Two qubits, and one mode with transverse coupling

With Pauli matrices X, Y, Z and an untruncated oscillator a, in units of a's quantum,
H = 1.5(Z₁ + Z₂) + a†a + 0.5(X₁ + X₂)(a + a†).
Bound the ground energy E from below, by sums of squares and by constraints on the ground state's moments.

Bounds are rounded outwards (lower ones down, upper ones up). Gaps and percentages come from the printed numbers, unless stated otherwise.

H is real and commutes with Z₁Z₂(−1)^(a†a) and the relabelling (2 → 1, 1 → 2). A Ritz state with up to 8 quanta gives E ≤ −3.14863916, which is S ≈ 0.149 below the uncoupled level at −3.000. Dropping the square A†A with A = 0.5(X₁ + X₂) + a leaves −0.5 + 1.5(Z₁ + Z₂) − 0.5X₁X₂, so E ≥ −3.5414, a gap of 2.6 S.

Any other squares A†A may be dropped too, if what remains acts on the qubits alone. Letting A combine a, a† and qubit operators of the same symmetry gives −3.1536, closing 99% of that gap. Further terms in A, the best pair first, with the runners-up in brackets:
X₁X₂a and X₁X₂a†: −3.14886, 99.9% closed (in their place, the pair with Z₁Z₂a would reach about −3.14931 and that with Y₁Y₂a −3.14977).

Pruned and rounded, such a certificate is H = R + Σ Qᵢⱼvᵢ†vⱼ, with Q positive semidefinite and given by its lower triangle:
v = (X₁ + X₂, i(Y₁ + Y₂), a, a†),
Q = [0.406; −0.37, 0.356; 0.32, −0.188, 0.887; 0.18, −0.188, 0, 0.113].
Expanding reproduces H's terms with oscillators, here up to adjoints and relabelling:
X₁a: 0.32 + 0.18 = 0.5
a†a: 0.887 + 0.113 = 1
iY₁a: 0.188 − 0.188 = 0
What remains is R = −1.637 + 0.76(Z₁ + Z₂) − 0.812X₁X₂ − 0.712Y₁Y₂, whose lowest eigenvalue gives E ≥ −3.161. This short version closes 97% of the first gap.

Allowing every A that is linear in the oscillator is the same as minimizing ⟨H⟩ over moments of degree 2 with all ⟨A†A⟩ ≥ 0, and gives −3.148659. An eigenstate also has ⟨[H, O]⟩ = 0, which that optimum violates. For example, with shares from unrounded bounds:
[H, X₁X₂a²] = −X₁a − X₂a − 2X₁X₂a² + 3i(X₁Y₂a² + Y₁X₂a²) has the mean −2.7e-4. Imposed alone, it closes under 1% of what is left.
A ground state has ⟨O†[H, O]⟩ ≥ 0 as well, since O cannot lower its energy. One case limits the fourth moment:
O = a²: ⟨X₁a†²a + X₂a†²a + 2a†²a²⟩ ≤ 0.

In the table O runs over the products whose commutator fits the degree, and ⟨Oᵢ†[H, Oⱼ]⟩ is a positive matrix.
constraints | moments | lower bound | gap/S | time
degree 2: squares | 19 | −3.148659 | 1.3e-4 | 10 ms
and [H, O] | 19 | −3.1486473 | 5.5e-5 | 10 ms
and O†[H, O] | 19 | −3.1486473 | 5.5e-5 | 40 ms
degree 4: squares alone | 44 | −3.148659 | 1.3e-4 | 20 ms
and O†[H, O] for O = a² | 44 | −3.1486424 | 2.2e-5 | 30 ms
and [H, O] | 44 | −3.1486407 | 1.0e-5 | 30 ms
and O†[H, O] | 44 | −3.14863919* | 2.0e-7 | 60 ms
*Proved, but the solver was too inaccurate to tell whether these constraints give more.
Squares of degree 4 alone gain nothing, as their quartic terms cannot cancel. The solver's residuals are bounded with the ground state's ‖aᵏψ‖ ≤ 1, which follows from taking those powers for O. Maximizing ⟨H⟩ under the last row's constraints gives E ≤ −3.1486391 with no trial state.

With ⟨H⟩ held below the Ritz bound, the sixth row encloses these moments of the equal mixture of ground states:
moment | first row's optimum (uncertified) | proved
⟨Z₁⟩ | −0.954 | [−0.9544, −0.9543]
⟨X₁a⟩ | −0.180 | [−0.1796, −0.1794]
⟨a²⟩ | 0.180 | [0.1794, 0.1796]
⟨a†a⟩ | 0.073 | [0.0732, 0.0734]